A particle in a floor plan of 14 rectangles

· · · · A
B C D E F
G H I J ·
K L M N ·

The columns are 1, 1, 1, 2 and 1 wide, and the rows, from the top, 1, 2, 1 and 2 high. Bound the lowest eigenvalue λ of the continuum −∇² in the lettered region, with ψ = 0 on its walls. Is the five-point finite-difference eigenvalue a bound here?

Bounds are rounded outwards (lower ones down, upper ones up). Gaps and percentages come from the printed bounds.

Enlarging the region lowers λ, so the enclosing 6×6 box gives λ ≥ π²(1/36 + 1/36) ≥ 0.5483. Rounding it into a disc of the same area 28 also lowers it (Faber–Krahn), so λ ≥ 2.4048²π/28 ≥ 0.6488. Along a wall-to-wall chord of length ℓ, the kinetic energy is at least π²/ℓ² per unit probability. Summed over the axis-parallel chords through a point, 1/ℓ² is 1/36 + 1/25 = 61/900 in B, C, D and E; 1/25 + 1/25 = 2/25 in G, H, I, J, K, L, M and N; 1/36 + 1/9 = 5/36 in F; 1/9 + 1 = 10/9 in A. So λ ≥ 61π²/900 ≥ 0.6689.

The inscribed 5×5 rectangle BCDEGHIJKLMN gives λ ≤ 2π²/25 ≤ 0.7896. A better trial state mixes the normalized ground states of two rectangles, each extended by zero: u₁ on BCDEGHIJKLMN (5×5, level 0.7896) and u₂ on BCDEF (6×2, level 2.742). Where they overlap, (∫uᵢuⱼ, ∫∇uᵢ·∇uⱼ) is (0.433, 0.290) for u₁u₂. These are rounded to the safe side, and ψ = 100u₁ + 3u₂ has ∫ψ² ≥ 10268.8 and ∫|∇ψ|² ≤ 8094.678, so λ ≤ 0.7883.

Hersch's method gives each shared edge its own number p, and adds p∫ψ² over that edge to the energy on one side and −p∫ψ² on the other, which changes nothing in total. Each rectangle then separates into intervals with these Robin coefficients at their ends (∞ at walls), and λ is at least the lowest rectangle's level. The table gives each interval's two coefficients and its ground state, with rounded constants and coordinates measured within the rectangle, and adds up the exact levels, each rounded down.

rectangle | x ends: ground state | y ends: ground state | level ≥
A | (∞, ∞): sin(πx) | (−3.032, ∞): sinh(3.02(1−y)) | 9.869 − 9.106 = 0.763
B | (∞, −0.874): sin(0.607x) | (−0.202, ∞): sin(0.630(2−y)) | 0.368 + 0.397 = 0.765
C | (0.874, −0.229): cos(0.604x − 0.97) | (−0.2, ∞): sin(0.632(2−y)) | 0.364 + 0.399 = 0.763
D | (0.229, 0.154): cos(0.608x − 0.36) | (−0.205, ∞): sin(0.628(2−y)) | 0.369 + 0.393 = 0.762
E | (−0.154, 1.338): sin(0.458(2−x) + 0.33) | (−0.062, ∞): sin(0.744(2−y)) | 0.210 + 0.553 = 0.763
F | (−1.338, ∞): sinh(1.04(1−x)) | (∞, 3.032): sin(1.36y) | −1.086 + 1.849 = 0.763
G | (∞, −0.874): sin(0.607x) | (0.207, 0.202): cos(0.629y − 0.32) | 0.368 + 0.395 = 0.763
H | (0.874, −0.226): cos(0.607x − 0.96) | (0.209, 0.2): cos(0.629y − 0.32) | 0.368 + 0.395 = 0.763
I | (0.226, 0.136): cos(0.591x − 0.37) | (0.224, 0.205): cos(0.643y − 0.34) | 0.349 + 0.414 = 0.763
J | (−0.136, ∞): sin(0.688(2−x)) | (0.244, 0.062): cos(0.539y − 0.42) | 0.473 + 0.290 = 0.763
K | (∞, −0.872): sin(0.612x) | (∞, −0.207): sin(0.626y) | 0.374 + 0.391 = 0.765
L | (0.872, −0.221): cos(0.612x − 0.96) | (∞, −0.209): sin(0.624y) | 0.374 + 0.389 = 0.763
M | (0.221, 0.185): cos(0.626x − 0.34) | (∞, −0.224): sin(0.609y) | 0.392 + 0.371 = 0.763
N | (−0.185, ∞): sin(0.646(2−x)) | (∞, −0.244): sin(0.589y) | 0.417 + 0.346 = 0.763

Hence λ ≥ 0.762, set by D. Subdividing tightens this. Each row below uses the optimal p on its grid for the lower bound, and Rayleigh–Ritz with piecewise biquadratic functions for the upper one. Graded parts grow as 1:3:5:… from both ends.

parts per side | numbers p | functions | lower | upper | gap/upper | time
1 | 19 | 39 | 0.763 | 0.779 | 2.1% | 7 ms
2 equal | 94 | 189 | 0.7688 | 0.7754 | 0.85% | 20 ms
4 equal | 412 | 825 | 0.7716 | 0.7747 | 0.40% | 40 ms
8 equal | 1720 | 3441 | 0.7731 | 0.7745 | 0.18% | 0.1 s
8 graded | 1720 | 3441 | 0.77369 | 0.77434 | 0.084% | 0.1 s
16 graded | 7024 | 14049 | 0.77412 | 0.77432 | 0.026% | 0.9 s

The certificate's 0.762 closes 88% of the gap between the chords' 0.6689 and the upper bound 0.77432.

On a box, the five-point Laplacian always underestimates λ. On this region it gives, in floating point:

spacing | inner points | eigenvalue | verdict
1/2 | 89 | 0.77177 | too low
1/3 | 217 | 0.77380 | too low
1/4 | 401 | 0.77433 | too high
1/6 | 937 | 0.77455 | too high
1/8 | 1697 | 0.77456 | too high
1/12 | 3889 | 0.77451 | too high
1/16 | 6977 | 0.77447 | too high

It errs on both sides, so it is no bound of either kind.